Stability against breakup of charges (−2, −1, +3, +1, −1) of masses (5, 1.5, 1, 1, 1) in a plane

Five point charges move in a continuous plane, with H = Σ pᵢ²/2mᵢ + Σᵢ<ⱼ qᵢqⱼ/rᵢⱼ and ħ = 1. Particles 1 to 5 have charges −2, −1, +3, +1, −1 and masses 5, 1.5, 1, 1, 1. E is the bottom of the spectrum, at zero total momentum. Labels such as 13 name groups of particles. Is there a bound state, and by how much?

All bounds are rounded outwards (lower ones down, upper ones up). Percentages come from the printed numbers and, except the first trial function's, are rounded down.

By the HVZ theorem the continuum starts at the lowest breakup into two fragments. A trial energy proves binding only against lower bounds on those. A fragment with no attraction counts as 0, and a pair with attraction −g/r and ν = 1/mᵢ + 1/mⱼ has −2g²/ν. Triples are bounded below by a verified local energy (Barta) or by their pairs, and quadruples by a splitting into triples. Upper bounds come from Gaussians or from their own breakups. Rounded outwards:
13: g = 6, ν = 1.2, energy −60
14: g = 2, ν = 1.2, energy [−6.667, −6.666]
23: g = 3, ν = 5/3, energy −10.8
24: g = 1, ν = 5/3, energy −1.2
35: g = 3, ν = 2, energy −9
45: g = 1, ν = 2, energy −1
123: [−62.976, −62.566], at least 4.2% below its pair 13
124: [−6.679, −6.666], not shown to be below its pair 14
134: [−60.101, −60.000], not shown to be below its pair 13
135: [−62.219, −61.828], at least 3.0% below its pair 13
145: [−6.679, −6.666], not shown to be below its pair 14
234: [−10.816, −10.800], not shown to be below its pair 23
235: [−16.861, −16.814], at least 55% below its pair 23
245: [−1.269, −1.259], at least 4.9% below its pair 24
345: [−9.014, −9.000], not shown to be below its pair 35
1234: [−63.504, −62.567]
1235: [−63.599, −62.617]
1245: [−6.678, −6.666]
1345: [−62.502, −61.831]
2345: [−16.951, −16.814]

The breakups are:
fragments | their charges | energy
123 + 45 | 0, 0 | [−63.976, −63.566]
135 + 24 | 0, 0 | [−63.419, −63.028]
1235 + 4 | −1, +1 | [−63.599, −62.617]
1234 + 5 | +1, −1 | [−63.504, −62.567]
1345 + 2 | +1, −1 | [−62.502, −61.831]
245 + 13 | −1, +1 | [−61.269, −61.259]
134 + 25 | +2, −2 | [−60.101, −60.000]
235 + 14 | +1, −1 | [−23.528, −23.480]
145 + 23 | −2, +2 | [−17.479, −17.466]
2345 + 1 | +2, −2 | [−16.951, −16.814]
124 + 35 | −2, +2 | [−15.679, −15.666]
234 + 15 | +3, −3 | [−10.816, −10.800]
345 + 12 | +3, −3 | [−9.014, −9.000]
1245 + 3 | −3, +3 | [−6.678, −6.666]
125 + 34 | −4, +4 | 0
The threshold is in [−63.976, −63.566].

A first trial function is exp(−Σ aᵢⱼrᵢⱼ²), with a₁₃ = 39, a₁₄ = 0.029, a₂₃ = 0.61, a₂₄ = 0.010, a₃₅ = 0.024, a₄₅ = 0.38 and the rest zero. Its kinetic energy is Σaν ≈ (39 × 1.2 + 0.029 × 1.2 + 0.61 × 5/3 + 0.010 × 5/3 + 0.024 × 2 + 0.38 × 2) ≈ 48.7. Each ⟨1/r⟩ is √(2π/Ω), where Ω is the pair's resistance in a network of conductances aᵢⱼ: Ω₁₂ = 1.642, Ω₁₃ = 0.02563, Ω₁₄ = 16.29, Ω₁₅ = 16.89, Ω₂₃ = 1.617, Ω₂₄ = 17.38, Ω₂₅ = 18.01, Ω₃₄ = 16.29, Ω₃₅ = 16.89, Ω₄₅ = 2.533. The potential energy is 2 × 1.956 − 6 × 15.66 − 2 × 0.6211 + 2 × 0.6099 − 3 × 1.971 − 0.6013 + 0.5907 + 3 × 0.6211 − 3 × 0.6099 − 1.575 ≈ −97.5. The total, about −48.8, is 24% short of −63.976.

Sums of such Gaussians, with every aᵢⱼ locally optimized as a random search adds terms, under a growing cap on their widths, give in ball arithmetic the upper bounds U. Margins are relative, and rounded down.
Gaussians | U | margin below −63.976 | below −63.566 (no proof) | seconds
1 | −49.3 | −23.0% | −22.5% | 0.05
4 | −61.9 | −3.25% | −2.63% | 0.2
12 | −62.7 | −2.00% | −1.37% | 0.7
35 | −62.997 | −1.54% | −0.896% | 1.5
100 | −63.670 | −0.479% | 0.163% | 3.6
300 | −63.796 | −0.282% | 0.361% | 19

The best U is 0.23 below the fragments' own upper bound, but two upper bounds prove nothing. Binding stays unproved until 123 + 45 can be shown to lie above −63.796. A separate splitting of H into triples gives E ≥ −66.80, so the binding energy is at most 3.24.

In the last trial state (⟨1/r⟩ is rounded so as to raise the energy, and ⟨r⟩ is uncertified):
pairs | qᵢqⱼ | ⟨1/r⟩ | ⟨r⟩ | ⟨r⟩ of the pair alone
12 | +2 | 3.7496 | 0.501 | –
13 | −6 | 19.871 | 0.101 | 0.100
14 | −2 | 1.4960 | 1.12 | 0.300
15 | +2 | 2.1247 | 0.954 | –
23 | −3 | 4.1406 | 0.503 | 0.278
24 | −1 | 1.7731 | 1.10 | 0.833
25 | +1 | 1.4623 | 1.11 | –
34 | +3 | 1.4383 | 1.13 | –
35 | −3 | 2.2555 | 0.956 | 0.333
45 | −1 | 1.9379 | 0.987 | 1.00